Width of the first band of the optical superlattice −2 cos 2x + 2.5 cos 4x − 1.5 cos 6x

An atom on the infinite line has H = −d²/dx² + V with V = −2 cos 2x + 2.5 cos 4x − 1.5 cos 6x, of period π, in recoil units. Bound the width of band 1, counting the lowest as 1.

Bounds are rounded outwards (lower ones down, upper ones up). Percentages, and bounds on the width for this V, come from the printed numbers.

V is even, so by Floquet theory gap n lies between the levels aₙ and bₙ that grow out of cos nx and sin nx. Band 1 runs from a₀ to min(a₁, b₁), and bounding all three as below shows that these are a₀ and a₁. Subdividing the period proves V ≥ v = −2.76, against −6 from the amplitudes alone.

a₀ is the lowest level among 1, cos 2x, cos 4x, …, where
V × 1 = −2 cos 2x + 2.5 cos 4x − 1.5 cos 6x
V cos 2x = −1 + 1.25 cos 2x − 1.75 cos 4x + 1.25 cos 6x − 0.75 cos 8x
V cos 4x = 1.25 − 1.75 cos 2x − cos 6x + 1.25 cos 8x − 0.75 cos 10x
Twice the mean of f(H − E)g, for f and g up to cos 4x, is the matrix

  [−2E, −2, 2.5]
  [−2, 5.25 − E, −1.75]
  [2.5, −1.75, 16 − E]

At E = −0.461 its pivots in Gaussian elimination (exact in sign) are 0.922, 1.37 and −0.146. As one is negative, min–max gives a₀ < −0.461. On the omitted waves H − E ≥ q² + v − E, where q ≥ 6 is the wave number. So the Schur complement is at least the matrix minus Σ uuᵀ/(q² + v − E), with u each wave's column of couplings. For the lower bound take E = −0.477:

omitted | u | denominator
cos 6x | (−1.5, 1.25, −1) | 36 − 2.76 + 0.477 = 33.717
cos 8x | (0, −0.75, 1.25) | 64 − 2.76 + 0.477 = 61.717
cos 10x | (0, 0, −0.75) | 100 − 2.76 + 0.477 = 97.717

The entries that change are
(1, 1): 0.954 − 2.25/33.717 ≈ 0.88726808
(1, 2): −2 + 1.875/33.717 ≈ −1.94439007
(1, 3): 2.5 − 1.5/33.717 ≈ 2.45551206
(2, 2): 5.727 − 1.5625/33.717 − 0.5625/61.717 ≈ 5.67154421
(2, 3): −1.75 + 1.25/33.717 + 0.9375/61.717 ≈ −1.69773641
(3, 3): 16.477 − 1/33.717 − 1.5625/61.717 − 0.5625/97.717 ≈ 16.41626778

The pivots become 0.887, 1.41 and 0.00226. As none is negative, a₀ ≥ −0.477.

a₁ is the lowest level among cos x, cos 3x, cos 5x, …, where
V cos x = −cos x + 0.25 cos 3x + 0.5 cos 5x − 0.75 cos 7x
V cos 3x = 0.25 cos x − 0.75 cos 3x − cos 5x + 1.25 cos 7x − 0.75 cos 9x
V cos 5x = 0.5 cos x − cos 3x − cos 7x + 1.25 cos 9x − 0.75 cos 11x
Up to cos 5x the matrix is

  [−E, 0.25, 0.5]
  [0.25, 8.25 − E, −1]
  [0.5, −1, 25 − E]

At E = −0.018 its pivots are 0.0180, 4.80 and −2.03. As one is negative, a₁ < −0.018. For the lower bound take E = −0.032:

omitted | u | denominator
cos 7x | (−0.75, 1.25, −1) | 49 − 2.76 + 0.032 = 46.272
cos 9x | (0, −0.75, 1.25) | 81 − 2.76 + 0.032 = 78.272
cos 11x | (0, 0, −0.75) | 121 − 2.76 + 0.032 = 118.272

The entries that change are
(1, 1): 0.032 − 0.5625/46.272 ≈ 0.0198436
(1, 2): 0.25 + 0.9375/46.272 ≈ 0.2702606
(1, 3): 0.5 − 0.75/46.272 ≈ 0.4837915
(2, 2): 8.282 − 1.5625/46.272 − 0.5625/78.272 ≈ 8.2410458
(2, 3): −1 + 1.25/46.272 + 0.9375/78.272 ≈ −0.9610084
(3, 3): 25.032 − 1/46.272 − 1.5625/78.272 − 0.5625/118.272 ≈ 24.9856702

The pivots become 0.0198, 4.56 and 0.691. As none is negative, a₁ ≥ −0.032.

So 0.429 ≤ a₁ − a₀ ≤ 0.459. With other numbers of waves in each sector:

waves | a₀ | a₁ | uncertainty/width | time
1 | [−1.2, 0.1] | [−0.034, 0.001] | 300% | 3 ms
2 | [−0.51, −0.35] | [−0.034, −0.007] | 42% | 3 ms
3 | [−0.477, −0.461] | [−0.032, −0.018] | 6.7% | 4 ms
4 | [−0.4762, −0.4747] | [−0.030983, −0.030967] | 0.34% | 2 ms
5 | [−0.476067, −0.476000] | [−0.030982, −0.030970] | 0.018% | 2 ms
6 | [−0.47606460, −0.47606404] | [−0.03098159, −0.03098081] | 0.00030% | 2 ms

The width therefore lies in [0.44508245, 0.44508379], about 45% of the free value 1 − 0.

A band's Wannier function is centred on x = 0 if its two edges have the same parity, and on π/2 otherwise (Kohn, Zak). Certified with up to 24 waves, and rounded outwards:

band | bottom | top | centre
1 | a₀ ≥ −0.48 | a₁ ≤ −0.03 | 0
2 | b₁ ≥ 1.27 | b₂ ≤ 2.70 | 0
3 | a₂ ≥ 5.14 | a₃ ≤ 8.17 | 0

Changing one amplitude:

amplitude of cos 6x | width of band 1
1.5 | [0.395, 0.396]
0 | [0.421, 0.422]
−0.75 | [0.433, 0.434]
−1.5 | [0.445, 0.446]
−3 | [0.464, 0.465]
−4.5 | [0.479, 0.480]